The third gap of the optical superlattice 5 cos 2x − 5 cos 4x + 5 cos 6x

An atom on the infinite line has H = −d²/dx² + V with V = 5 cos 2x − 5 cos 4x + 5 cos 6x, of period π, in recoil units. Bound the gap between bands 3 and 4.

Bounds are rounded outwards (lower ones down, upper ones up). Percentages, and bounds on the gap for this V, come from the printed numbers.

V is even, so by Floquet theory gap n lies between the levels aₙ and bₙ that grow out of cos nx and sin nx. Here they are a₃ and b₃, of antiperiod π. Adding the amplitudes gives V ≥ v = −15.

a₃ is the second level among cos x, cos 3x, cos 5x, …, where
V cos x = 2.5 cos x + 2.5 cos 7x
V cos 3x = 2.5 cos 3x + 2.5 cos 5x − 2.5 cos 7x + 2.5 cos 9x
V cos 5x = 2.5 cos 3x + 2.5 cos 7x − 2.5 cos 9x + 2.5 cos 11x
V cos 7x = 2.5 cos x − 2.5 cos 3x + 2.5 cos 5x + 2.5 cos 9x − 2.5 cos 11x + 2.5 cos 13x
Twice the mean of f(H − E)g, for f and g up to cos 7x, is the matrix

  [3.5 − E, 0, 0, 2.5]
  [0, 11.5 − E, 2.5, −2.5]
  [0, 2.5, 25 − E, 2.5]
  [2.5, −2.5, 2.5, 49 − E]

At E = 10.84 its pivots in Gaussian elimination (exact in sign) are −7.34, 0.660, 4.69 and −1.00. As two are negative, min–max gives a₃ < 10.84. On the omitted waves H − E ≥ q² + v − E, where q ≥ 9 is the wave number. So the Schur complement is at least the matrix minus Σ uuᵀ/(q² + v − E), with u each wave's column of couplings. For the lower bound take E = 10.65:

omitted | u | denominator
cos 9x | (0, 2.5, −2.5, 2.5) | 81 − 15 − 10.65 = 55.35
cos 11x | (0, 0, 2.5, −2.5) | 121 − 15 − 10.65 = 95.35
cos 13x | (0, 0, 0, 2.5) | 169 − 15 − 10.65 = 143.35

The entries that change are
(2, 2): 0.85 − 6.25/55.35 ≈ 0.737082
(2, 3): 2.5 + 6.25/55.35 ≈ 2.612918
(2, 4): −2.5 − 6.25/55.35 ≈ −2.612918
(3, 3): 14.35 − 6.25/55.35 − 6.25/95.35 ≈ 14.171534
(3, 4): 2.5 + 6.25/55.35 + 6.25/95.35 ≈ 2.678466
(4, 4): 38.35 − 6.25/55.35 − 6.25/95.35 − 6.25/143.35 ≈ 38.127935

The pivots become −7.15, 0.737, 4.91 and 0.692. As only one is negative, a₃ ≥ 10.65.

b₃ is the second level among sin x, sin 3x, sin 5x, …, where
V sin x = −2.5 sin x + 5 sin 3x − 5 sin 5x + 2.5 sin 7x
V sin 3x = 5 sin x − 2.5 sin 3x + 2.5 sin 5x − 2.5 sin 7x + 2.5 sin 9x
V sin 5x = −5 sin x + 2.5 sin 3x + 2.5 sin 7x − 2.5 sin 9x + 2.5 sin 11x
V sin 7x = 2.5 sin x − 2.5 sin 3x + 2.5 sin 5x + 2.5 sin 9x − 2.5 sin 11x + 2.5 sin 13x
Up to sin 7x the matrix is

  [−1.5 − E, 5, −5, 2.5]
  [5, 6.5 − E, 2.5, −2.5]
  [−5, 2.5, 25 − E, 2.5]
  [2.5, −2.5, 2.5, 49 − E]

At E = 8.87 its pivots are −10.4, 0.0408, 18.3 and −1.27. As two are negative, b₃ < 8.87. For the lower bound take E = 8.77:

omitted | u | denominator
sin 9x | (0, 2.5, −2.5, 2.5) | 81 − 15 − 8.77 = 57.23
sin 11x | (0, 0, 2.5, −2.5) | 121 − 15 − 8.77 = 97.23
sin 13x | (0, 0, 0, 2.5) | 169 − 15 − 8.77 = 145.23

The entries that change are
(2, 2): −2.27 − 6.25/57.23 ≈ −2.37921
(2, 3): 2.5 + 6.25/57.23 ≈ 2.60921
(2, 4): −2.5 − 6.25/57.23 ≈ −2.60921
(3, 3): 16.23 − 6.25/57.23 − 6.25/97.23 ≈ 16.05651
(3, 4): 2.5 + 6.25/57.23 + 6.25/97.23 ≈ 2.67349
(4, 4): 40.23 − 6.25/57.23 − 6.25/97.23 − 6.25/145.23 ≈ 40.01348

The pivots become −10.3, 0.0551, 17.9 and 3.50. As only one is negative, b₃ ≥ 8.77.

So 1.78 ≤ a₃ − b₃ ≤ 2.07. With other numbers of waves in each sector:

waves | b₃ | a₃ | uncertainty/gap | time
2 | [8.76, 8.91] | [8.0, 11.6] | 198% | 2 ms
3 | [8.76, 8.91] | [10.54, 11.06] | 35% | 2 ms
4 | [8.773, 8.869] | [10.65, 10.84] | 15% | 2 ms
5 | [8.79309, 8.79365] | [10.6897, 10.6970] | 0.41% | 2 ms
6 | [8.79312, 8.79335] | [10.69054, 10.69138] | 0.056% | 2 ms
7 | [8.793143, 8.793183] | [10.690611, 10.690705] | 0.0071% | 2 ms
8 | [8.79314621, 8.79314648] | [10.6906173, 10.6906198] | 0.00015% | 2 ms

The gap therefore lies in [1.89747082, 1.89747359]. Against a₃ ≈ 10.6906, the upper bound from four waves, 10.8346, is 0.1440 too high and the lower one, 10.6543, is 0.0363 too low. Using the smallest denominator throughout would leave it 0.0403 too low. Aronszajn's projection of V − v on the same waves leaves it 0.0298 too low.

Perturbatively, a₃ − b₃ is about twice the amplitude for scattering from wave number −3 to 3. Keeping only forward steps:
−3 → −1 → 1 → 3: 2.5×2.5×2.5/(8×8) ≈ 0.244
−3 → −1 → 3: 2.5×(−2.5)/8 ≈ −0.781
−3 → 1 → 3: (−2.5)×2.5/8 ≈ −0.781
−3 → 3: 2.5
Twice their sum is about 2.36, which is 1.24 times the true value.

Changing one amplitude:

amplitude of cos 6x | a₃ − b₃
−5 | [−6.36, −6.35]
0 | [−2.26, −2.25]
2.5 | [−0.190, −0.189]
5 | [1.89, 1.90]
10 | [6.12, 6.13]
15 | [10.3, 10.4]

The change of sign proves that gap 3 closes for some amplitude between 2.5 and 5.